Vibrational levels v = 0 to 7 of ⁷⁵As⁷⁹Br

The ³Σ⁻ state of ⁷⁵As⁷⁹Br, not rotating and with electron spin ignored, is modelled in cm⁻¹ on the whole line by

H = −0.8597 d²/dx² + V, V = 27690y² − 500y³ + 1100y⁴ − 600y⁵, y = 1 − e⁻ˣ < 1.

Here x = 1.4(r − 2.321) for a bond length r in Å, and the reduced mass 38.434 u gives the kinetic coefficient K = 0.8597. V was fitted to CCSD(T)/def2-TZVPP energies from 2.12 to 2.62 Å (rms error 0.5 cm⁻¹ about its unrounded minimum) and made to keep a single well outside that range; the rounded numbers define H.

Enclose the eigenvalues E₀ < … < E₇. Could a single Morse curve have these 8 levels? All claims are about this model, not about experiment.

Bounds, including derived ones and any figure marked "at least", are rounded outwards (lower ones down, upper ones up). Unless stated otherwise, widths and differences come from the printed numbers.

A lower bound on E₇ from a trial function needs one on E₈ first. The Morse curve M = 27660(y − 0.0002)² − 1 lies under V, since V − M ≈ 0.9989 + 11.06y + 30y² − 500y³ + 1100y⁴ − 600y⁵ is never negative for y ≤ 1 (Sturm's theorem). Its levels, 308.3491(v + ½) − 0.8597(v + ½)² − 1, are lower bounds by the min–max principle: E₀ ≥ 152.9, E₁ ≥ 459.5, E₂ ≥ 764.4, E₃ ≥ 1067.6, E₄ ≥ 1369.1, E₅ ≥ 1668.9, E₆ ≥ 1966.9, E₇ ≥ 2263.2 and E₈ ≥ 2557.8.

As trial functions take φ_v = exp(−(179.11 − v)x − 179.7e⁻ˣ) L_v^(358.22 − 2v)(359.4e⁻ˣ), with L a Laguerre polynomial. They are the eigenfunctions of a Morse curve close to 27762(y − 0.000501)², and their mean energies ε and variances σ² are rational. Kato's inequalities, ε − σ²/(β − ε) ≤ E_v ≤ ε + σ²/(ε − α) for E_(v−1) ≤ α < ε < β ≤ E_(v+1), pass each level's best bound so far to its neighbour. Going down, the first step is 2267.40821 − 8.0683/(2557.8 − 2267.40821) for E₇. Going up from E₀ ≤ 154.1007, the first step is 461.00991 + 3.7029/306.90921 for E₁.

v | ε | σ² | lower | upper
0 | 154.10061 | 1.601 | 154.0953 | 154.1007
1 | 461.00991 | 3.7029 | 460.9977 | 461.0220
2 | 766.25278 | 4.2357 | 766.2388 | 766.2667
3 | 1069.82741 | 3.8716 | 1069.8145 | 1069.8402
4 | 1371.73201 | 3.3189 | 1371.7209 | 1371.7431
5 | 1671.96483 | 3.3182 | 1671.9537 | 1671.9759
6 | 1970.52413 | 4.6376 | 1970.5085 | 1970.5397
7 | 2267.40821 | 8.0683 | 2267.3804 | 2267.4354

Lehmann's method uses all functions at once: if (H − λ)(H − 2557.8) is negative on a j-dimensional space, at least j levels lie between λ and 2557.8, and as at most 8 lie below that, E_(8−j) > λ. Take exp(−(172.11 + k)x − 179.7e⁻ˣ) for k = 0, …, N − 1, which span φ₀ to φ₇ at N = 8. With Ritz values from above, the widths for some of the levels, in parts per million of the fundamental (306.9 cm⁻¹), are as follows. The first row is the table above, and the others are taken before rounding. Only the first row's time includes optimizing the exponents.

functions | E₀ | E₁ | E₃ | E₅ | E₆ | E₇ | time
one each | 18 | 79 | 84 | 72 | 100 | 180 | 800 ms
N = 8 | <0.001 | <0.001 | 0.14 | 8.4 | 21 | 76 | 8 ms
N = 12 | <0.001 | <0.001 | <0.001 | <0.001 | <0.001 | 0.0018 | 10 ms
N = 16 | <0.001 | <0.001 | <0.001 | <0.001 | <0.001 | <0.001 | 20 ms

For v = 2, 3 and 4, ε is provably below E_v (by up to 0.0012), so the mean alone would have been a false upper bound. The best of these enclosures for ⁷⁵As⁷⁹Br, rounded outwards, are:

v | E_v | E_v − 2E_(v−1) + E_(v−2)
0 | [154.09560, 154.09561] | –
1 | [461.00803, 461.00804] | –
2 | [766.25300, 766.25301] | [−1.66748, −1.66744]
3 | [1069.82862, 1069.82863] | [−1.66937, −1.66933]
4 | [1371.73302, 1371.73303] | [−1.67124, −1.67120]
5 | [1671.96437, 1671.96438] | [−1.67307, −1.67303]
6 | [1970.52088, 1970.52089] | [−1.67486, −1.67482]
7 | [2267.40079, 2267.40080] | [−1.67662, −1.67658]

A Morse spectrum has equal second differences, so these levels are not one. Extrapolating it from the lowest three gives 21E₂ − 35E₁ + 15E₀ for v = 7. That lies in [2267.46560, 2267.46631], and is too high by at least 0.064 cm⁻¹.

Gaps and ratios use the printed bounds unless stated. Intermediate decimals and uncertified values are each rounded from full precision.